Sums of squares for a spin-½ chain of period two with XXZ, XZ, ZZ and Z terms

Each cell n ∈ ℤ has two spins ½, with Pauli matrices (Xₙ, Yₙ, Zₙ) and (X′ₙ, Y′ₙ, Z′ₙ), and

H = Σₙ [−XₙX′ₙZₙ₊₁ − 0.75 XₙZ′ₙ + 0.5 ZₙZ′ₙ − 0.5 Zₙ].

Bound the ground-state energy per cell, e, by writing H as a constant plus squares.

Bounds are rounded outwards (lower ones down, upper ones up), but values after ≈ are rounded to the nearest. Gaps come from the printed numbers, unless stated otherwise.

Term by term, e ≥ −2.75. Anticommuting terms do better: (−X₁X′₁Z₂ − 0.75X₁Z′₁ − 0.5Z₁)² = 1.8125, which leaves 0.5Z₁Z′₁, so e ≥ −√1.8125 − 0.5 ≥ −1.847.

A square A†A has a nonnegative mean, and a Pauli string's lies in [−1, 1]. Write ≃ for equality once summed over translates.
A = 9 − 4Z₂ − X₂X′₂ − 5X₂Z′₂ − 3X₁X′₁Z₂ − 4X₂X′₂Z₃ has A†A = 148 − 72Z₂ + 8Z₃ + 24X₁X′₁ − 18X₂X′₂ − 90X₂Z′₂ − 54X₁X′₁Z₂ − 72X₂X′₂Z₃ ≃ 148 − 64Z₁ + 6X₁X′₁ − 90X₁Z′₁ − 126X₁X′₁Z₂.
The summand of H is then ≃ (1/128) A†A − 37/32 − (3/64) X₁X′₁ − (3/64) X₁Z′₁ + (1/2) Z₁Z′₁ − (1/64) X₁X′₁Z₂, so e ≥ −37/32 − 3/64 − 3/64 − 1/2 − 1/64 = −113/64 ≈ −1.7656.

A better choice:
B = 1 + 3iY₁ − 3X₁Z′₁ has B†B = 19 − 6X₁Z′₁ + 18Z₁Z′₁.
C = 6 − 3Z₂ − X₂X′₂ − 3X₂Z′₂ − 2X₁X′₁Z₂ − 3X₂X′₂Z₃ has C†C = 68 − 36Z₂ + 6Z₃ + 12X₁X′₁ − 12X₂X′₂ − 36X₂Z′₂ − 24X₁X′₁Z₂ − 36X₂X′₂Z₃ ≃ 68 − 30Z₁ − 36X₁Z′₁ − 60X₁X′₁Z₂.
The summand of H is then ≃ (1/40) B†B + (1/60) C†C − 193/120 + (1/20) Z₁Z′₁, so e ≥ −193/120 − 1/20 = −199/120 ≈ −1.6583.

Matrix-product states of bond dimension χ give e ≤ −1.597 (χ = 2) and −1.6024 (χ = 4 to 32). From its unrounded means, the best has ⟨B†B⟩ = 0.35 and ⟨C†C⟩ = 2.53. With their weights these contribute 0.0088 + 0.0422 = 0.0510 to its excess of about 0.0559 over −199/120, and the leftover strings the rest. The best product state found has −1.3785, which puts the correlation energy at about 0.2239. Gaps to −1.6024 below are fractions of that.

A semidefinite program finds the best squares built from all strings, of limited length, in a window of sites (ordered 1, 1′, 2, …), with leftover terms of H bounded by their size:

most factors | most sites spanned | window | strings | e ≥ | gap | time
1 | 1 | 4 | 13 | −2.25001 | 289% | 0.01 s
1 | 1 | 12 | 37 | −2.25001 | 289% | 0.02 s
2 | 2 | 4 | 40 | −1.739 | 61% | 0.03 s
2 | 2 | 10 | 112 | −1.712 | 49% | 0.5 s
2 | 3 | 6 | 100 | −1.697 | 42% | 0.2 s
3 | 3 | 4 | 112 | −1.739 | 61% | 0.1 s
3 | 3 | 6 | 208 | −1.6107 | 3.7% | 3 s
2 | 3 | 10 | 184 | −1.694 | 41% | 5 s

So −1.6107 ≤ e ≤ −1.6024. The lower bound comes from the row (3, 3, 6), by a separate certificate that is not printed. The row (2, 3, 6) falls from −1.697 to −1.701 when the squares may not use Zₙ anywhere and −1.700 without XₙX′ₙ. Dropping YₙZ′ₙ, XₙY′ₙ, Z′ₙZₙ₊₁, Xₙ, X′ₙXₙ₊₁ or XₙZ′ₙ alone widens its unrounded gap by under 2%. Other strings, which it uses no more than these, were not tested.

uncertified mean | best row's optimum | trial state
XₙX′ₙZₙ₊₁ | 0.538 | 0.515
XₙZ′ₙ | 0.389 | 0.403
ZₙZ′ₙ | −0.910 | −0.902
Zₙ | 0.652 | 0.669